Moment hierarchy for the transverse-field Ising model on a bond-depleted body-centred cubic lattice, J = (−1, 0.4, 0.8, −0.3), h = 1

Spins 1/2 with Pauli matrices X, Y, Z sit on an infinite body-centred cubic lattice with 1/5 of its bonds removed. Its 3D cell has five sites (A1 to A4, B), and A2(−1,0,0) is A2 shifted by (−1,0,0) cells. Each cell's 16 bonds form four symmetry classes:
class 1, J₁ = −1: A1–A2, A1–A2(−1,0,0), A3–A4, A3–A4(−1,0,0) (making chains)
class 2, J₂ = 0.4: A1–A3(−1,0,1), A1–A4(−1,−1,1), A2–A3(−1,0,0), A2–A4(−1,−1,0) (making squares)
class 3, J₃ = 0.8: A1–A3(0,0,1), A1–A4(0,−1,1), A2–A3, A2–A4(0,−1,0) (making squares)
class 4, J₄ = −0.3: A1–B(0,−1,0), A2–B, A3–B(−1,0,−1), A4–B (making four-arm stars)
H = Σ J ZᵢZⱼ − h Σ Xᵢ counts each bond once, with h = 1. Bound the ground-state energy per site, e.

Bounds and proved ranges are rounded outwards (lower ends down, upper ends up). Gaps and percentages come from the printed numbers.

Let z₁, z₂, z₃, z₄ be the means of ⟨ZZ⟩ over each class and x(A), x(B) those of ⟨X⟩ over each letter's sites. Then e = −0.8 z₁ + 0.32 z₂ + 0.64 z₃ − 0.24 z₄ − 0.8 x(A) − 0.2 x(B). Squares give a first bound. Products are symmetrized, so that anticommuting strings cancel, and a string outside H is bounded by ±1.
Call A1 site 0 and A2, A2(−1,0,0), A3(−1,0,1), A4(−1,−1,1), A3(0,0,1), A4(0,−1,1), B(0,−1,0) sites 1 to 7, with T₁ = Z₀Z₁+Z₀Z₂, T₂ = Z₀Z₃+Z₀Z₄, T₃ = Z₀Z₅+Z₀Z₆, T₄ = Z₀Z₇ and T₅ = X₀. For V = −2.4 + 0.5 T₁ − 0.2 T₂ − 0.4 T₃ + T₅,
  0 ≤ V² = 5.76 − 2.4 T₁ + 0.96 T₂ + 1.92 T₃ − 4.8 T₅ + 0.25 T₁² − 0.2 T₁T₂ − 0.4 T₁T₃ + T₁T₅ + 0.04 T₂² + 0.16 T₂T₃ − 0.4 T₂T₅ + 0.16 T₃² − 0.8 T₃T₅ + T₅².
On average T₁ = 2z₁, T₂ = 2z₂, T₃ = 2z₃, T₅ = x(A), T₁² ≤ 4, T₁T₂ ≥ −4, T₁T₃ ≥ −4, T₁T₅ = 0, T₂² ≤ 4, T₂T₃ ≤ 4, T₂T₅ = 0, T₃² ≤ 4, T₃T₅ = 0 and T₅² = 1, so −4.8 z₁ + 1.92 z₂ + 3.84 z₃ − 4.8 x(A) ≥ −11.6.
Call B site 0 and A2, A4, A1(0,1,0), A3(1,0,1) sites 1 to 4, with T₁ = Z₀Z₁+Z₀Z₂+Z₀Z₃+Z₀Z₄ and T₂ = X₀. For V = −1.6 + 0.3 T₁ + T₂,
  0 ≤ V² = 2.56 − 0.96 T₁ − 3.2 T₂ + 0.09 T₁² + 0.6 T₁T₂ + T₂².
On average T₁ = 4z₄, T₂ = x(B), T₁² ≤ 16, T₁T₂ = 0 and T₂² = 1, so −3.84 z₄ − 3.2 x(B) ≥ −5.
Multiplying by 1/6 and 0.0625 and adding gives e ≥ −2.2459.

Any state bounds e from above. These repeat a unit along the given cell vectors, perhaps with commuting or disjoint gates on top, so that interval arithmetic can evaluate them on the infinite lattice.
optimized unit | repeated by | e ≤
five unentangled spins | (1,0,0) (0,1,0) (0,0,1) | −2.0509
five spins with 16 commuting gates exp(−iθSᶻSᶻ), one a bond, in local axes | (1,0,0) (0,1,0) (0,0,1) | −2.0515
one 16-site and four 1-site clusters | (2,−1,1) (1,1,0) (1,0,−1) | −2.0510
one 16-site and four 1-site clusters joined by five 4-site gates | (2,−1,1) (1,1,0) (1,0,−1) | −2.0512

The matrix ⟨P†Q⟩ over any list of operators is positive semidefinite in every state. A ground state averaged over symmetries keeps its energy, so entries can be equated under translations and 4 point operations, and many vanish or coincide by spin symmetries and time reversal. Optimizing over the remaining entries, or moments, is a semidefinite program, whose dual certificate is verified in interval arithmetic. Lists are centred on A1 and B, with 1 included, and reach is the sum of an operator's sites' distances from the centre, in bonds. For example, with A1, A2, A3(−1,0,1), A3(0,0,1) as sites 0 to 3, the matrix's real part includes
P \ Q | Z₀ | Z₁ | Z₂ | Z₃ | iY₀
Z₀ | 1 | z₁ | z₂ | z₃ | x(A)
Z₁ | z₁ | 1 | ⟨Z₁Z₂⟩ | ⟨Z₁Z₃⟩ | 0
Z₂ | z₂ | ⟨Z₁Z₂⟩ | 1 | ⟨Z₂Z₃⟩ | 0
Z₃ | z₃ | ⟨Z₁Z₃⟩ | ⟨Z₂Z₃⟩ | 1 | 0
iY₀ | x(A) | 0 | 0 | 0 | 1

rung | operators added (how many at each centre) | moments | e ≥ | relative gap to −2.0515 | seconds
1 | X, Y, Z to reach 1 (24+15); H's own bond strings to reach 1 (7+4) | 104 | −2.0683 | 0.82% | <0.1
2 | H's own bond strings to reach 3 (46+28) | 655 | −2.0683 | 0.82% | 0.3
3 | other Pauli strings on bonds to reach 1 (56+32) | 1229 | −2.0538 | 0.11% | 1
4 | X, Y, Z to reach 2 (93+75) | 2614 | −2.0524 | 0.044% | 6

Starting from rung 3's −2.0538, each group of operators is either dropped or extended by one shell:
operators | e ≥ if dropped | next reach (how many) | moments | e ≥ if extended
X, Y, Z | −2.0549 | 2 (93+75) | 2614 | −2.0524
H's own bond strings | −2.0558 | not run | – | –
other Pauli strings on bonds | −2.0683 | not run | – | –
Dropping other Pauli strings on bonds costs most, 0.0145 or 630% of that rung's gap.

Rung 4 raises the −2.2459 worked out above to −2.0524, with a separate certificate that isn't printed. So −2.0524 ≤ e ≤ −2.0515. Diagonalizing 10 sites with periods (2,0,0) (1,0,1) (0,1,0) gives an uncertified −2.0516. Minimizing and maximizing a mean under rung 3 and e ≤ −2.0515 bounds it too.
symmetry-averaged mean | rung 4, uncertified | best trial state | proved range
z₁ | 0.946 | 0.947 | 0.925 to 0.961
z₂ | −0.946 | −0.947 | −0.960 to −0.923
z₃ | −0.946 | −0.947 | not run
z₄ | 0.004 | 0.003 | not run
x(A) | 0.234 | 0.230 | not run
x(B) | 1.000 | 1.000 | ≥ 0.984
ZZ on A1–A1(1,0,0) (2 steps) | 0.946 | not run | 0.921 to 0.960
ZZ on A1–A2(0,0,1) (2 steps) | 0.946 | not run | 0.919 to 0.960
ZZ on A1–B(−1,−1,0) (3 steps) | 0.000 | not run | not run
ZZ on A1–A1(0,1,0) (3 steps) | 0.946 | not run | not run
ZZ on A1–A2(1,−1,0) (4 steps) | 0.946 | not run | not run

At other values of h, rung 3 and a state with commuting gates, its repeating unit and angles chosen afresh for each row, give these bounds, beside some of the rung's uncertified means:
h | e ≥ | e ≤ | relative gap | x(A) | x(B) | ZZ on A1–A1(1,0,0)
0.25 | −1.8158 | −1.8157 | 0.0055% | 0.06 | 1.00 | 1.00
0.5 | −1.8831 | −1.8828 | 0.016% | 0.12 | 1.00 | 0.99
0.75 | −1.9623 | −1.9614 | 0.046% | 0.18 | 1.00 | 0.97
1.25 | −2.1582 | −2.1532 | 0.23% | 0.31 | 1.00 | 0.91
1.5 | −2.2759 | −2.2666 | 0.41% | 0.37 | 1.00 | 0.86
2 | −2.5532 | −2.5292 | 0.95% | 0.51 | 1.00 | 0.75